Testing a bound from the variance for a three-term power-law potential in three dimensions

(a) A particle in three dimensions has H = −∇² + V with V = r⁴/2 − 9r² + 6/r² (ħ²/2m = 1). E₀ is its lowest energy with angular momentum ℓ = 2. Writing ψ = r²Yf(r), with Y a spherical harmonic, makes f a radial function in 7 dimensions, with ∇²f = f″ + 6f′/r and weight r⁶. The state f = φ = r e^(−r²/2) has mean energy η and variance σ². Let C = η − σ. Prove or refute the claim E₀ ≥ C.
(b) A particle in three dimensions has H = −∇² + V with V = r⁴ − 9r² + 6/r² (ħ²/2m = 1). The state f = φ = r e^(−3r²/4) has mean energy η and variance σ². Let C = η − σ²/6, which is Temple's formula with the gap above φ in the isotonic problem whose lowest state is φ. The rest is as in (a).
(c) A particle in three dimensions has H = −∇² + V with V = 2r⁴ − 9r² + 6/r² (ħ²/2m = 1). The state f = φ = r e^(−r²) has mean energy η and variance σ². Let C = η − σ²/8, which is Temple's formula with the gap above φ in the isotonic problem whose lowest state is φ. The rest is as in (a).

Bounds are rounded outwards (lower ones down, upper ones up), and in the proof C is rounded towards E₀. Percentages come from the rounded numbers as printed.

(a) For f = φ = r e^(−r²/2), (H − 9)f = (r⁴/2 − 10r²)φ. Averaging over the normalized φ², ⟨rⁿ⁺²⟩/⟨rⁿ⟩ = (n + 9)/2, so ⟨r²⟩ = 9/2, ⟨r⁴⟩ = 99/4, ⟨r⁶⟩ = 1287/8 and ⟨r⁸⟩ = 19305/16. Then
  (f, (H − 9)f) = ⟨r⁴/2 − 10r²⟩ = 99/8 − 45 = −261/8
  ‖(H − 9)f‖² = ⟨r⁸/4 − 10r⁶ + 100r⁴⟩ = 19305/64 − 6435/4 + 2475 = 74745/64
so η = 9 − 261/8 = −189/8 and σ² = 74745/64 − (261/8)² = 207/2. So C = −189/8 − √(207/2) = −189/8 − 3√46/2 > −33.80. Some point of the spectrum lies within σ of η, but it need not be the lowest.

Take f = φ = r¹⁴ e^(−r²), so that f′/φ = 14/r − 2r. Averaging over the normalized φ², ⟨rⁿ⁺²⟩/⟨rⁿ⟩ = (n + 35)/4, so ⟨1/r²⟩ = 4/33, ⟨r²⟩ = 35/4 and ⟨r⁴⟩ = 1295/16. Then
  kinetic = ⟨4r² − 56 + 196/r²⟩ = 35 − 56 + 784/33 = 91/33
  potential = ⟨r⁴/2 − 9r² + 6/r²⟩ = 1295/32 − 315/4 + 8/11 = −13219/352
and E₀ ≤ 91/33 − 13219/352 = −36745/1056 < −34.79. That is less than C, so the claim is false.

A valid lower bound. For real W(r), integrating ‖f′ + Wf‖² by parts gives H = A†A + U, with A = d/dr + W and U = V + div W − W², where div W = W′ + 6W/r (it is enough to treat f that vanish near r = 0). As A†A ≥ 0, E₀ ≥ inf U, and a number lies under U if the difference can be written with no negative term. With W = br² + a, U = (1/2 − b²)r⁴ − (2ab + 9)r² + 8br − a² + 6a/r + 6/r², and inf U is largest near a = −3.82 and b = 0.547. For W = 8r²/15 − 113/30,
  div W = 64r/15 − 113/(5r) and W² = 64r⁴/225 − 904r²/225 + 12769/900
  U = 97r⁴/450 − 1121r²/225 + 64r/15 − 12769/900 − 113/(5r) + 6/r²
  r²(U + 143/4) = 97r⁶/450 − 1121r⁴/225 + 64r³/15 + 9703r²/450 − 113r/5 + 6 = (r − 1/2)²[r(r − 3)²(97r/450 + 679/450) + (4127/1800)(r − 31/10)² + 247r/9000 + 89/90000] + (1/8)(r − 39/20)² + 533r/7200 + 77/4800 ≥ 0
so E₀ ≥ −143/4 = −35.75.

So −35.75 ≤ E₀ ≤ −34.79, a gap of 19% of the height above the bottom of the well (4.96). Numerically (uncertified) E₀ ≈ −34.877. On the same scale the lower bound misses it by 18%, and the upper by 1.8%. C ≈ −33.798 lies above the numerical E₀ by 22% of that scale. The next level in this sector is near −26.5, against η ≈ −23.6.

(b) For f = φ = r e^(−3r²/4), (H − 27/2)f = (r⁴ − 45r²/4)φ. Averaging over the normalized φ², ⟨rⁿ⁺²⟩/⟨rⁿ⟩ = (n + 9)/3, so ⟨r²⟩ = 3, ⟨r⁴⟩ = 11, ⟨r⁶⟩ = 143/3 and ⟨r⁸⟩ = 715/3. Then
  (f, (H − 27/2)f) = ⟨r⁴ − 45r²/4⟩ = 11 − 135/4 = −91/4
  ‖(H − 27/2)f‖² = ⟨r⁸ − 45r⁶/2 + 2025r⁴/16⟩ = 715/3 − 2145/2 + 22275/16 = 26785/48
so η = 27/2 − 91/4 = −37/4 and σ² = 26785/48 − (91/4)² = 971/24. So C = −37/4 − (971/24)/6 = −2303/144 < −15.99. Temple's inequality would need a proof that the rest of the spectrum in this sector lies above −37/4 + 6 = −13/4.

With W = ar², U = (1 − a²)r⁴ − 9r² + 8ar + 6/r², and inf U is largest near a = 0.363. For W = 2r²/5,
  div W = 16r/5 and W² = 4r⁴/25
  U = 21r⁴/25 − 9r² + 16r/5 + 6/r²
  r²(U + 251/16) = 21r⁶/25 − 9r⁴ + 16r³/5 + 251r²/16 + 6 = r(r − 9/4)²(21r³/25 + 189r²/50 + 1503r/400 + 389/400) + (1333/1280)(r − 12/5)² + 483r/6400 + 3/2000 ≥ 0
so E₀ ≥ −251/16 > −15.69. That exceeds C, so the claim is true here.

Upper bound. The mean energy of any trial state is at least E₀. Take f = φ = r⁸ e^(−5r²/4), so that f′/φ = 8/r − 5r/2. Averaging over the normalized φ², ⟨rⁿ⁺²⟩/⟨rⁿ⟩ = (n + 23)/5, so ⟨1/r²⟩ = 5/21, ⟨r²⟩ = 23/5 and ⟨r⁴⟩ = 23. Then
  kinetic = ⟨25r²/4 − 40 + 64/r²⟩ = 115/4 − 40 + 320/21 = 335/84
  potential = ⟨r⁴ − 9r² + 6/r²⟩ = 23 − 207/5 + 10/7 = −594/35
and E₀ ≤ 335/84 − 594/35 = −779/60 < −12.98.

So −15.69 ≤ E₀ ≤ −12.98, a gap of 46% of the height above the bottom of the well (5.85). Numerically (uncertified) E₀ ≈ −13.083. On the same scale the lower bound misses it by 45%, and the upper by 1.8%. C ≈ −15.993 lies below the numerical E₀ by 50% of that scale. The next level in this sector is near −4.03, against η ≈ −9.25.

(c) For f = φ = r e^(−r²), (H − 18)f = (2r⁴ − 13r²)φ. Averaging over the normalized φ², ⟨rⁿ⁺²⟩/⟨rⁿ⟩ = (n + 9)/4, so ⟨r²⟩ = 9/4, ⟨r⁴⟩ = 99/16, ⟨r⁶⟩ = 1287/64 and ⟨r⁸⟩ = 19305/256. Then
  (f, (H − 18)f) = ⟨2r⁴ − 13r²⟩ = 99/8 − 117/4 = −135/8
  ‖(H − 18)f‖² = ⟨4r⁸ − 52r⁶ + 169r⁴⟩ = 19305/64 − 16731/16 + 16731/16 = 19305/64
so η = 18 − 135/8 = 9/8 and σ² = 19305/64 − (135/8)² = 135/8. So C = 9/8 − (135/8)/8 = −63/64 < −0.98. Temple's inequality would need a proof that the rest of the spectrum in this sector lies above 9/8 + 8 = 73/8.

Let E₁ be the next level in this sector. The isotonic potential V₀ = 4r² + 6/r² has levels eₙ = 2(4n + 9). Since
  V − V₀ + 169/8 = 2r⁴ − 13r² + 169/8 = 2(r² − 13/4)² ≥ 0
min–max gives E₁ ≥ 26 − 169/8 = 39/8. If E₁ ≥ ρ, then (H − E₀)(H − ρ) ≥ 0, so a state of mean energy η₁ < ρ and variance σ₁² gives Temple's bounds η₁ − σ₁²/(ρ − η₁) ≤ E₀ ≤ η₁.

For f = φ = r^(9/2) e^(−3r²/2), (H − 48)f = (2r⁴ − 18r² − 147/(4r²))φ. Averaging over the normalized φ², ⟨rⁿ⁺²⟩/⟨rⁿ⟩ = (n + 16)/6, so ⟨1/r⁴⟩ = 3/14, ⟨1/r²⟩ = 3/7, ⟨r²⟩ = 8/3, ⟨r⁴⟩ = 8, ⟨r⁶⟩ = 80/3 and ⟨r⁸⟩ = 880/9. Then
  (f, (H − 48)f) = ⟨2r⁴ − 18r² − 147/(4r²)⟩ = 16 − 48 − 63/4 = −191/4
  ‖(H − 48)f‖² = ⟨4r⁸ − 72r⁶ + 324r⁴ − 147r² + 1323 + 21609/(16r⁴)⟩ = 3520/9 − 1920 + 2592 − 392 + 1323 + 9261/32 = 657653/288
so η₁ = 48 − 191/4 = 1/4 and σ₁² = 657653/288 − (191/4)² = 995/288. Thus E₀ ≥ 1/4 − (995/288)/(39/8 − 1/4) = −331/666 > −0.50. That exceeds C, so the claim is true here.

So −0.50 ≤ E₀ ≤ 0.25, a gap of 9.7% of the height above the bottom of the well (7.74). Numerically (uncertified) E₀ ≈ 0.143. On the same scale the lower bound misses it by 8.3%, and the upper by 1.4%. C ≈ −0.984 lies below the numerical E₀ by 15% of that scale. The next level in this sector is near 11.3, against η ≈ 1.13.